Two-sided Dirac bounds for a quark with scalar confinement

In the continuum in two dimensions (ħ = c = 1, unit mass), the radial Dirac equations are G′ + κG/r = (1 + S + E − V)F and F′ − κF/r = (1 + S − E + V)G, with V = 0 and S = 0.05r. Bound the lowest level above −1 for κ = −1/2, κ = −3/2 and κ = 1/2. Errors are relative to E.

Bounds are rounded outwards (lower ones down, upper ones up). Errors come from the printed numbers.

Eliminating F shows that Q = ∫[(G′ + κG/r)²/(1 + S + E − V) + (1 + S − E + V)G²] dr vanishes on an eigenfunction. Its denominator is positive for E > −1, as V ≤ S. Completing the square with any guess y(r) for −F/G gives Q ≥ ∫(1 + y²)(L − E)G² dr, where L = V + ((1 + S)(1 − y²) + y′ − 2κy/r)/(1 + y²). So E ≥ inf L. Since Q falls as E rises, any G with Q < 0 at a trial energy puts a level below it (Talman's minimax). Averages are taken in G². From a simple start, and with coefficients from convex optimization, each step adds the term that does best and can be rounded and proved in interval arithmetic, with near ties going to the shorter formula. A few of the others, picked by rank, are compared with it, using unrounded and uncertified optima. The tables give L at a few radii, the lower bound's error, and the time to round and prove it. Errors are measured from the middle of a validated node count's interval.

Take κ = −1/2.
1. With y = 0.14, L = V + (0.9804(1 + S) + 0.14/r)/1.0196 ≥ 1.124, tightest at r ≈ 1.7.
2. Adding e^(−0.2r) removes 97% of the error. That gain would be 99% as large with r e^(−0.1r) and 48% with 1/(1 + r). With y = 0.388 − 0.3796e^(−0.2r), y′ + y/r = 0.388/r + 0.07592(r − 5)e^(−0.2r)/r and L ≥ 1.176, tightest at r ≈ 0.90 and 3.8.
3. Adding r e^(−r) removes 66% of the error. That gain would be 82% as large with r/√(1 + r²) and 33% with r/(5 + r). With y = 0.392 − 0.392e^(−0.2r) + 0.012r e^(−r), y′ + y/r = 0.392/r + 0.0784(r − 5)e^(−0.2r)/r + 0.012(2 − r)e^(−r) and L ≥ 1.17694, tightest at r ≈ 1.2 and 3.6.
4. Adding r/√(25 + r²) removes 41% of the error. That gain would be 55% as large with r/(1 + r²) and 7.9% with r e^(−5r). With y = 0.53 − 0.53e^(−0.2r) + 0.007r e^(−r) − 0.11856r/√(25 + r²), y′ + y/r = 0.53/r + 0.106(r − 5)e^(−0.2r)/r + 0.007(2 − r)e^(−r) − 0.11856(50 + r²)/(25 + r²)^(3/2) and L ≥ 1.17714, tightest at r ≈ 1.2 and 4.5.
A node count gives 1.1774257 < E < 1.1774258.
step | L(0.3) | L(1.1) | L(2.2) | L(3.8) | L(6) | error | time
1 | 1.434 | 1.139 | 1.130 | 1.180 | 1.273 | 4.5% | 10 ms
2 | 1.1861 | 1.1762 | 1.1770 | 1.1761 | 1.1826 | 0.12% | 0.1 s
3 | 1.17862 | 1.17695 | 1.17723 | 1.17701 | 1.18262 | 0.041% | 0.2 s
4 | 1.17787 | 1.17715 | 1.17745 | 1.17730 | 1.17870 | 0.024% | 0.3 s
G = √r e^(−0.38r) has ⟨V + S⟩ = 5/38 ≈ 0.13158 and ⟨0.38²/(2.194 + S − V)⟩ ≈ 0.06219, whose sum is below 0.194, so E ≤ 1.194 (1.4%). G = √r e^(−1.2√(r² + 64)) has ⟨V + S⟩ ≈ 0.11960484 and ⟨(1.2r/√(64 + r²))²/(2.17751 + S − V)⟩ ≈ 0.05790344, whose sum is below 0.17751, so E ≤ 1.17751 (0.0072%). The Schrödinger equation gives about 1.18714, rest mass included, which these bounds exclude even without the node count.

Take κ = −3/2.
1. With y = 0.2, L = V + (0.96(1 + S) + 0.6/r)/1.04 ≥ 1.249, tightest at r ≈ 3.5.
2. Adding 1/(10 + r) removes 99% of the error. That gain would be 97% as large with e^(−0.1r). With y = 0.67 − 6.671/(10 + r), y′ + 3y/r = 2.01/r − 13.342(15 + r)/(r(10 + r)²) and L ≥ 1.28601, tightest at r ≈ 4.5.
3. Adding r e^(−0.1r) removes 72% of the error. That gain would be 95% as large with r/(100 + r²). With y = 0.77 − 7.644/(10 + r) − 0.011185r e^(−0.1r), y′ + 3y/r = 2.31/r − 15.288(15 + r)/(r(10 + r)²) + 0.0011185(r − 40)e^(−0.1r) and L ≥ 1.28636, tightest at r ≈ 2.3 and 5.4.
A node count gives 1.2864946 < E < 1.2864947.
step | L(1) | L(2.4) | L(3.8) | L(5.5) | L(8) | error | time
1 | 1.546 | 1.274 | 1.250 | 1.282 | 1.364 | 2.9% | 10 ms
2 | 1.28633 | 1.28647 | 1.28613 | 1.28640 | 1.29160 | 0.038% | 0.1 s
3 | 1.28910 | 1.28636 | 1.28643 | 1.28636 | 1.28686 | 0.010% | 0.2 s
G = r^(3/2) e^(−0.49r) has ⟨V + S⟩ = 10/49 ≈ 0.20408 and ⟨0.49²/(2.301 + S − V)⟩ ≈ 0.09600, whose sum is below 0.301, so E ≤ 1.301 (1.1%). G = r^(3/2) e^(−1.1√(r² + 64)) has ⟨V + S⟩ ≈ 0.19335570 and ⟨(1.1r/√(64 + r²))²/(2.28654 + S − V)⟩ ≈ 0.09318219, whose sum is below 0.28654, so E ≤ 1.28654 (0.0035%).

Take κ = 1/2.
1. With y = −0.88/r + 0.2, y′ − y/r = 1.76/r² − 0.2/r and L ≥ 1.255, tightest at r ≈ 3.4.
2. Adding 1/(10 + r) removes 99% of the error. That gain would be 97% as large with e^(−0.1r). With y = −0.87/r + 0.687 − 6.723/(10 + r), y′ − y/r = 1.74/r² − 0.687/r + 13.446(5 + r)/(r(10 + r)²) and L ≥ 1.291, tightest at r ≈ 4.6.
3. Adding r/(100 + r²) removes 85% of the error. That gain would be 72% as large with r e^(−0.1r). With y = −0.872/r + 0.787 − 7.731/(10 + r) − 0.789r/(100 + r²), y′ − y/r = 1.744/r² − 0.787/r + 15.462(5 + r)/(r(10 + r)²) + 1.578r²/(100 + r²)² and L ≥ 1.29135, tightest at r ≈ 4.3.
A node count gives 1.2914123 < E < 1.2914125.
step | L(0.8) | L(2.3) | L(3.7) | L(5.4) | L(8) | error | time
1 | 1.490 | 1.281 | 1.256 | 1.290 | 1.380 | 2.8% | 40 ms
2 | 1.29359 | 1.29119 | 1.29113 | 1.29120 | 1.29574 | 0.032% | 0.2 s
3 | 1.291933 | 1.291437 | 1.291365 | 1.291402 | 1.291471 | 0.0048% | 0.6 s
G = r^(3/2) e^(−0.49r) has ⟨V + S⟩ = 10/49 ≈ 0.20408 and ⟨(2/r − 0.49)²/(2.306 + S − V)⟩ ≈ 0.10123, whose sum is below 0.306, so E ≤ 1.306 (1.1%). G = r^(3/2) e^(−1.49√(r² + 144)) has ⟨V + S⟩ ≈ 0.19591183 and ⟨(2/r − 1.49r/√(144 + r²))²/(2.29146 + S − V)⟩ ≈ 0.09554470, whose sum is below 0.29146, so E ≤ 1.29146 (0.0037%).

Without the node counts, the best bounds above put E(−3/2) − E(−1/2) between 0.10885 and 0.10940, and E(1/2) − E(−3/2) between 0.00481 and 0.00510, which fixes the sign of this spin–orbit splitting.